Quantum bond vibrations in a C₁₃H₁₁⁻ skeleton with one five-membered ring and one six-membered ring

In a Su–Schrieffer–Heeger model without Coulomb terms, 14 π electrons in all, each of spin ½, move on 13 carbon atoms, bonded along 1–2–3–4–5–6–7–8–9–5, 3–11–12–13, 6–10–11. The one-electron matrix h has −t on each of the 14 bonds, and each t is the coordinate of its own untruncated oscillator, with the potential (t − 1)²/κ and the quantum ω. In units of an unstrained bond's hopping, κ = 0.4 and ω = 0.05. Enclose the ground energy E, counted from the free oscillators' zero-point energy.

Bounds are rounded outwards (lower ones down, upper ones up), and both terms of a bond's energy are rounded so as to lower it. The tables' gaps come from the printed numbers.

At t = 1, det(x + h) = (x − 1)²(x⁵ + 3x⁴ − x³ − 7x² − 2x + 1)(x⁶ − x⁵ − 7x⁴ + 3x³ + 14x² + x − 4). The occupied Hückel levels are −2.406, −1.904, −1.450, −1.000, −1.000, −0.506, −0.261, which before rounding give −17.051. A Lewis structure that doubles 2–3, 4–5, 6–7, 8–9, 10–11, 12–13, at t = 1.4, gives E ≤ −6·2.4 = −14.4.

At any geometry the electrons' energy is at least −tr|X| + μ, with X = h − μ, and tr|X| ≤ tr(A + XA⁻¹X)/2 for every matrix A > 0. That is quadratic in the t's, so H lies above a set of softened harmonic oscillators. For μ = 0 and a diagonal A, each atom adds −A/2. A bond gains −ct², with c the mean of 1/A on its two atoms, and its ground energy is −c/(1 − κc) + (ω/2)(√(1 − κc) − 1).
A = 1.9, as in McClelland's bound, gives E ≥ −13·0.95 − 14(0.6667 + 0.0028) = −21.723. Better, take A = 1.4 on the two atoms with one bond, 1.8 on the seven atoms with two bonds and 2.2 on the four atoms with three bonds:
two bonds of type 1–2: c = 40/63, 1 − κc = 47/63, energy −0.8511 − 0.0035
two bonds of type 2–2: c = 5/9, 1 − κc = 7/9, energy −0.7143 − 0.003
eight bonds of type 2–3: c = 50/99, 1 − κc = 79/99, energy −0.633 − 0.0027
two bonds of type 3–3: c = 5/11, 1 − κc = 9/11, energy −0.5556 − 0.0024
So E ≥ −(2·1.4 + 7·1.8 + 4·2.2)/2 − 2·0.8546 − 2·0.7173 − 8·0.6357 − 2·0.558 = −21.4454.

From above, relaxing the bonds to t = 1 + κp, with p the bond order, moves the levels to −2.95, −2.34, −1.84, −1.29, −1.29, −0.68, −0.35, at an elastic cost of 2.217. From the unrounded levels, that determinant gives E ≤ −19.255, and mixing in states with one phonon and one electron–hole pair gives E ≤ −19.269 (20 ms). The unrounded levels' HOMO–LUMO gap goes from 0.921 to 1.281. The tables give upper minus lower bound relative to the upper bound's gain over Hückel, here 2.218. The choice A = |X|, with μ at the Fermi level, makes the inequality exact at one geometry. At the relaxed one its diagonal is 1.27, 1.70, 1.93, 1.57, 1.97, 1.97, 1.60, 1.70, 1.60, 1.57, 1.93, 1.70, 1.27. The first two rows are worked above, and each later bound is a separate certificate with a full matrix A.
A | E ≥ | gap
a number | −21.723 | 111%
by number of bonds | −21.4454 | 98%
|X| with every t ≈ 1.24 | −19.379 | 5.0%
|X| at the relaxed geometry | −19.314 | 2.0%
optimized (80 ms) | −19.314 | 2.0%

At the relaxed geometry the comparison potential touches the true one and is convex, so for classical nuclei that geometry is the global minimum (to 10⁻⁶ in energy). The optimized A leaves frequencies of 0.78, 0.78, 0.79, 0.79, 0.81, 0.82, 0.83, 0.84, 0.85, 0.87, 0.87, 0.88, 0.89, 0.90 times ω. Against the determinant it loses 0.059, 0.37% of that in the potential's minimum and 99.63% in zero-point energy, while the phonon admixture gains 0.014. Uncertified:
bonds | Hückel p | relaxed t | mean t in the lower bound
1–2, 12–13 | 0.90 | 1.37 | 1.37
2–3, 11–12 | 0.43 | 1.15 | 1.15
3–4, 10–11 | 0.67 | 1.28 | 1.28
3–11 | 0.49 | 1.20 | 1.20
4–5, 6–10 | 0.56 | 1.22 | 1.22
5–6 | 0.47 | 1.19 | 1.19
5–9, 6–7 | 0.57 | 1.23 | 1.23
7–8, 8–9 | 0.66 | 1.26 | 1.26

one change | range of relaxed t | E ≥, relaxed A | E ≥, optimized A | E ≤ | gap
ω = 0.03 | as above | −19.291 | −19.291 | −19.264 | 1.2%
ω = 0.3 | as above | −19.603 | −19.595 | −19.331 | 12%
ω = 0.5 | as above | −19.834 | −19.814 | −19.372 | 19%
ω = 1 | as above | −20.413 | −20.339 | −19.454 | 37%
κ = 0.1 | 1.04 to 1.09 | −17.616 | −17.616 | −17.603 | 2.4%
κ = 0.2 | 1.08 to 1.18 | −18.182 | −18.182 | −18.157 | 2.3%
κ = 0.3 | 1.12 to 1.27 | −18.748 | −18.747 | −18.713 | 2.0%
κ = 1.2 | 1.37 to 2.14 | −23.867 | −23.866 | −23.760 | 1.6%
κ = 1.5 | 1.44 to 2.43 | −25.586 | −25.585 | −25.460 | 1.5%